Certified correlations of a spin-½ Heisenberg strip with two sites and one pentagon per cell

Each cell n ∈ ℤ has spins aₙ and bₙ of length ½ (ħ = 1), and

H = Σₙ [aₙ·bₙ + aₙ·aₙ₊₁ + 0.75 bₙ·bₙ₊₂].

Bound the mean of O = aₙ·aₙ₊₁, averaged over n, in every ground state, and then other correlations.

Bounds are rounded outwards (lower ones down, upper ones up). Widths come from the printed bounds.

The spectrum of O runs from −0.75 to 0.25. A matrix-product state of bond dimension χ = 48 has energy at most U = −0.89 per cell. A ground state of H is a trial state for H + tΣₙO, so if that operator's energy is at least L(t), then t⟨O⟩ ≥ L(t) − U.

For t = 2, that operator is the sum of the translates of

K = a₃·b₃ + 1.5 a₂·a₃ + 1.5 a₃·a₄ + 0.75 b₁·b₃.

The cluster also holds b₂, which this operator leaves free but the sectors count. The sectors of K begin at −2.158 for total spin 0, −2.158 for 1, −1.526 for 2 and 1.1875 for 3. So ⟨O⟩ ≥ (−2.158 + 0.89)/2 ≥ −0.634.

For t = −1, take

K = a₃·b₃ + 0.75 b₁·b₃.

The cluster also holds a₂ and b₂, which this operator leaves free but the sectors count. The sectors of K begin at −(7 + 2√13)/16 ≈ −0.8882 for total spin ½, −(7 + 2√13)/16 ≈ −0.8882 for 3/2 and 0.4375 for 5/2. So ⟨O⟩ ≤ (−0.889 + 0.89)/(−1) ≤ −0.001.

Averaged over translations, any state's density matrix on the consecutive sites b₁, a₂, b₂, a₃, b₃, a₄, b₄, a₅, b₅, a₆ (written b₁…a₆) has equal marginals on its first and last eight spins. Minimizing the energy over all such matrices, at round values of t picked with hindsight from the optimization below, gives:

t | L(t) | ⟨O⟩
−0.5 | −0.836 | ≤ −0.108
−0.2 | −0.8651 | ≤ −0.124
−0.1 | −0.8837 | ≤ −0.063
1 | −1.347 | ≥ −0.457
2 | −1.803 | ≥ −0.457
5 | −3.192 | ≥ −0.461

With t optimized for each side, and shown rounded, the interval closes as follows. Each row rests on separate certificates, which are not printed. At infinite t, H drops out, which leaves a bound on O alone, such as an end of its spectrum. Widths are fractions of the operator's spectral range.

best cluster tried of each length, by L(0) | L(0) | best t (lower, upper) | ⟨O⟩ | width | time
b₁…b₃ | −1.313 | ∞, −0.99 | −0.75 to −0.001 | 75% | 0.06 s
b₁…a₄ | −1.098 | ∞, −0.98 | −0.501 to −0.001 | 50% | 0.08 s
a₁…a₄ | −1.098 | ∞, −0.93 | −0.501 to −0.001 | 50% | 0.1 s
a₁…b₄ | −1.098 | ∞, −0.93 | −0.501 to −0.001 | 50% | 0.1 s
b₁…b₅ | −0.940 | 5.3, −0.3567 | −0.499 to −0.105 | 39% | 0.3 s
b₁…a₆ | −0.920 | 1.46, −0.234 | −0.456 to −0.125 | 33% | 1 s

Without any U, b₁…a₆ allows −0.468 to 0.25; with U = −0.528 (χ = 1), −0.468 to 0.149; with U = −0.796 (χ = 2), −0.468 to 0.023; with U = −0.845 (χ = 4), −0.468 to −0.027; with U = −0.878 (χ = 8), −0.462 to −0.087.

The same method bounds other means. The last two columns, from the density matrix that gives L(0) and from the trial state, are uncertified.

operator | spectral range | proved on b₁…a₆ | width | at L(0) | trial state
aₙ·bₙ | 1 | −0.647 to −0.065 | 58% | −0.225 | −0.473
aₙ·aₙ₊₁ | 1 | −0.456 to −0.125 | 33% | −0.378 | −0.240
bₙ·bₙ₊₂ | 1 | −0.494 to −0.104 | 39% | −0.421 | −0.236
bₙ·aₙ₊₁ | 1 | −0.053 to 0.149 | 20% | 0.034 | 0.083
bₙ·bₙ₊₁ | 1 | −0.161 to 0.041 | 20% | −0.016 | −0.080
bₙ·aₙ₊₂ | 1 | −0.039 to 0.158 | 20% | 0.064 | 0.084
aₙ·aₙ₊₂ | 1 | −0.161 to 0.222 | 38% | 0.125 | −0.018
bₙ·aₙ₊₃ | 1 | −0.205 to 0.099 | 30% | 0.0004 | −0.049
aₙ·aₙ₊₃ | 1 | −0.308 to 0.154 | 46% | −0.135 | 0.015

The signs of ⟨bₙ·aₙ₊₁⟩, ⟨bₙ·bₙ₊₁⟩, ⟨bₙ·aₙ₊₂⟩, ⟨aₙ·aₙ₊₂⟩, ⟨bₙ·aₙ₊₃⟩ and ⟨aₙ·aₙ₊₃⟩ stay open.